Casimir inequalities for a spin-(½, 2, 1, ½) Heisenberg strip with four sites, one triangle and one square per cell

Each cell n ∈ ℤ has spins aₙ, bₙ, cₙ and dₙ of lengths ½, 2, 1 and ½ (ħ = 1), and

H = Σₙ [2 (aₙ·bₙ + bₙ·cₙ + dₙ·dₙ₊₁) + aₙ·cₙ + cₙ·dₙ + dₙ·aₙ₊₁].

Bound the ground-state energy per cell, e, in exact rationals by adding angular momenta.

Bounds and percentage ranges are rounded outwards (lower ends down, upper ends up). The gap and percentages come from the printed bounds.

Averaged over n, let x = ⟨aₙ·bₙ⟩, y = ⟨bₙ·cₙ⟩, z = ⟨aₙ·cₙ⟩, u = ⟨cₙ·dₙ⟩, v = ⟨dₙ·aₙ₊₁⟩ and w = ⟨dₙ·dₙ₊₁⟩, so that e = 2x + 2y + z + u + v + 2w. A block here is two groups of spins, with one coupling inside each and one between them. The pairs in a group of total length A add up to [A(A + 1) − Σs(s + 1)]/2, and groups of lengths A ≥ B have a scalar product in [−B(A + 1), AB]. A block's lowest level is a linear inequality on the means, and a linear program combines these.

Single bonds give x ≥ −3/2, y ≥ −3, z ≥ −1, u ≥ −1, v ≥ −3/4 and w ≥ −3/4, so e ≥ −3 − 6 − 1 − 1 − 3/4 − 3/2 = −53/4 = −13.25.

Blocks of three spins:
- With a₁ + c₁ of length ½ or 3/2, b₁·(a₁ + c₁) + 2 a₁·c₁ is at least −3/2 − 2 = −7/2 or −9/2 + 1 = −7/2, so x + y + 2z ≥ −7/2 (the last optimum had −13/2).
- a₂·(d₁ + b₂) ≥ −½×(5/2 + 1), so x + v ≥ −7/4 (was −9/4).
- c₁·(b₁ + d₁) ≥ −1×(5/2 + 1), so y + u ≥ −7/2 (was −4).
- d₂·(d₁ + d₃) ≥ −½×(1 + 1), so w ≥ −1/2 (was −3/4).
Then e = (1/2)x + (1/2)(x + y + 2z) + (x + v) + (1/2)y + (y + u) + 2w ≥ −3/4 − 7/4 − 7/4 − 3/2 − 7/2 − 1 = −41/4 = −10.25. An optimal point is x = −3/2, y = −3, z = 1/2, u = −1/2, v = −1/4, w = −1/2. Such blocks of four, five or six gain nothing in x, y, z, u, v and w alone.

Bring in the uncoupled p = ⟨bₙ·dₙ⟩ and q = ⟨dₙ·bₙ₊₁⟩, which must cancel in the end:
- With d₁ + b₂ of length 3/2 or 5/2, 5 a₂·(d₁ + b₂) + d₁·b₂ is at least −25/4 − 3/2 = −31/4 or −35/4 + 1 = −31/4, so 5x + 5v + q ≥ −31/4.
- With b₁ + d₁ of length 3/2 or 5/2, 5 c₁·(b₁ + d₁) + 2 b₁·d₁ is at least −25/2 − 3 = −31/2 or −35/2 + 2 = −31/2, so 5y + 5u + 2p ≥ −31/2.
- With d₁ + d₂ of length 0 or 1, −b₂·(d₁ + d₂) + 2 d₁·d₂ is at least 0 − 3/2 = −3/2 or −2 + 1/2 = −3/2, so 2w − p − q ≥ −3/2.
Then e = (1/2)x + (1/2)(x + y + 2z) + (1/5)(5x + 5v + q) + (1/2)y + (1/2)(y + u) + (1/10)(5y + 5u + 2p) + (8/5)w + (1/5)(2w − p − q) ≥ −3/4 − 7/4 − 31/20 − 3/2 − 7/4 − 31/20 − 4/5 − 3/10 = −199/20 = −9.95. An optimal point is x = −3/2, y = −3, z = 1/2, u = −1/2, v = 1/20, w = −1/2, p = 1, q = −1/2.

Bring in the uncoupled r = ⟨aₙ·dₙ⟩, which must cancel in the end:
- With b₁ + c₁ of length 1, 2 or 3, 4 a₁·(b₁ + c₁) + b₁·c₁ is at least −4 − 3 = −7, −6 − 1 = −7 or −8 + 2 = −6, so 4x + y + 4z ≥ −7.
- With a₁ + b₁ + c₁ of length ½, 3/2, 5/2 or 7/2, −3 d₁·(a₁ + b₁ + c₁) + a₁·b₁ + a₁·c₁ + b₁·c₁ is at least −3/4 − 4 = −19/4, −9/4 − 5/2 = −19/4, −15/4 + 0 = −15/4 or −21/4 + 7/2 = −7/4, so x + y + z − 3u − 3p − 3r ≥ −19/4.
- With d₁ + b₂ + d₂ of length 1, 2 or 3, 6 a₂·(d₁ + b₂ + d₂) + d₁·b₂ + d₁·d₂ + b₂·d₂ is at least −6 − 11/4 = −35/4, −9 − 3/4 = −39/4 or −12 + 9/4 = −39/4, so 6x + 6v + w + p + q + 6r ≥ −39/4.
Then e = (1/4)x + (1/12)(4x + y + 4z) + (1/4)(x + y + 2z) + (1/6)(x + y + z − 3u − 3p − 3r) + (1/12)(6x + 6v + w + p + q + 6r) + (1/10)(5x + 5v + q) + (3/10)(5y + 5u + 2p) + (31/20)w + (11/60)(2w − p − q) ≥ −3/8 − 7/12 − 7/8 − 19/24 − 13/16 − 31/40 − 93/20 − 31/40 − 11/40 = −793/80 = −9.9125. An optimal point is x = −3/2, y = −3, z = 1/2, u = −17/40, v = 1/80, w = −1/2, p = 13/16, q = −5/16, r = −11/80.

All two-group blocks of up to six among nine consecutive spins (ordered a₁, b₁, c₁, d₁, a₂, …), with 32 unknowns, give e ≥ −9.8815 from 14 inequalities, a separate certificate that is not printed. The uncoupled p, q and r were picked with hindsight, by trying subsets of the means in this program's certificate.

From above, take products of blocks in which two groups at full length are coupled to their least total spin. The projection theorem gives the moments, and a bond between blocks has their product. Periods of 1 and 2 cells were searched.
- Single spins, repeated every two cells: point a₁, c₁, b₂, d₂ up and b₁, d₁, a₂, c₂ down. Then x = −1, y = −2, z = 1/2, u = −1/2, v = 1/4 and w = −1/4, so e ≤ −25/4 = −6.25.
- Pairs, repeated every two cells: couple b₁ with c₁ to total spin 1, pointing down, so that ⟨b₁·c₁⟩ = −3, ⟨bᶻ₁⟩ = −3/2 and ⟨cᶻ₁⟩ = 1/2; likewise b₂ with c₂, pointing down; couple d₁ with d₂ to a singlet, so that ⟨d₁·d₂⟩ = −3/4; point a₁, a₂ up. Then x = −3/4, y = −3, z = 1/4, u = 0, v = 0 and w = (−3/4 + 0)/2 = −3/8, so e ≤ −8.
- Up to five spins, repeated every two cells: couple b₁ with a₁ + c₁ (spin 3/2) to total spin ½, pointing up, so that ⟨a₁·b₁⟩ = −3/2, ⟨b₁·c₁⟩ = −3, ⟨bᶻ₁⟩ = 1, ⟨aᶻ₁⟩ = −1/6 and ⟨cᶻ₁⟩ = −1/3; likewise b₂ with a₂ + c₂, pointing up; couple d₁ with d₂ to a singlet, so that ⟨d₁·d₂⟩ = −3/4. Then x = −3/2, y = −3, z = 1/2, u = 0, v = 0 and w = (−3/4 + 0)/2 = −3/8, so e ≤ −37/4 = −9.25.

Numerically, weighted clusters of 9 spins certify e ≥ −9.630 (0.2 s for the best cluster tried), and a matrix-product state of bond dimension 32 certifies e ≤ −9.523 (3 s). The gap between the rational bounds −9.8815 (from all two-group blocks) and −37/4 is 0.632, about 6.6% of |e| ≈ 9.523. By the numerical bounds, the rational lower bound's own error is 39 to 57% of that gap.

The matrix-product state has x = −1.4932, y = −2.9688, z = 0.4897, u = −0.2758, v = 0.0216, w = −0.4175, p = 0.4703, q = −0.3085 and r = −0.0633 (uncertified). Its excess over −793/80, which includes its own error, is the sum of each inequality's slack times its multiplier:

inequality | slack | multiplier | product
x ≥ −3/2 | 0.0068 | 1/4 | 0.0017
4x + y + 4z ≥ −7 | 0.0172 | 1/12 | 0.0014
x + y + 2z ≥ −7/2 | 0.0174 | 1/4 | 0.0044
x + y + z − 3u − 3p − 3r ≥ −19/4 | 0.3841 | 1/6 | 0.0640
6x + 6v + w + p + q + 6r ≥ −39/4 | 0.2849 | 1/12 | 0.0237
5x + 5v + q ≥ −31/4 | 0.0835 | 1/10 | 0.0084
5y + 5u + 2p ≥ −31/2 | 0.2176 | 3/10 | 0.0653
w ≥ −1/2 | 0.0825 | 31/20 | 0.1279
2w − p − q ≥ −3/2 | 0.5032 | 11/60 | 0.0923

These products, from the rounded means, add up to 0.3891.

With coupling J on the x, y and w bonds, e = Jx + Jy + z + u + v + Jw. Keep to coupled pairs. Other blocks then matter too, and give u + v ≥ −5/4, z + v ≥ −5/4, u + w ≥ −5/4, u + v + w ≥ −3/2, u + 2w ≥ −3/2 and u + v + 2w ≥ −7/4.

J | optimal x, y, z, u, v, w | e ≥
0 to 1/2 | −1/2, −1, −1, −1, −1/4, −1/4 | −9/4 − (7/4)J
1/2 to 1 | −4/3, −8/3, 1/4, −5/6, −5/12, −1/4 | −1 − (17/4)J
1 to 4 | −3/2, −3, 1/2, −1/2, −1/4, −1/2 | −1/4 − 5J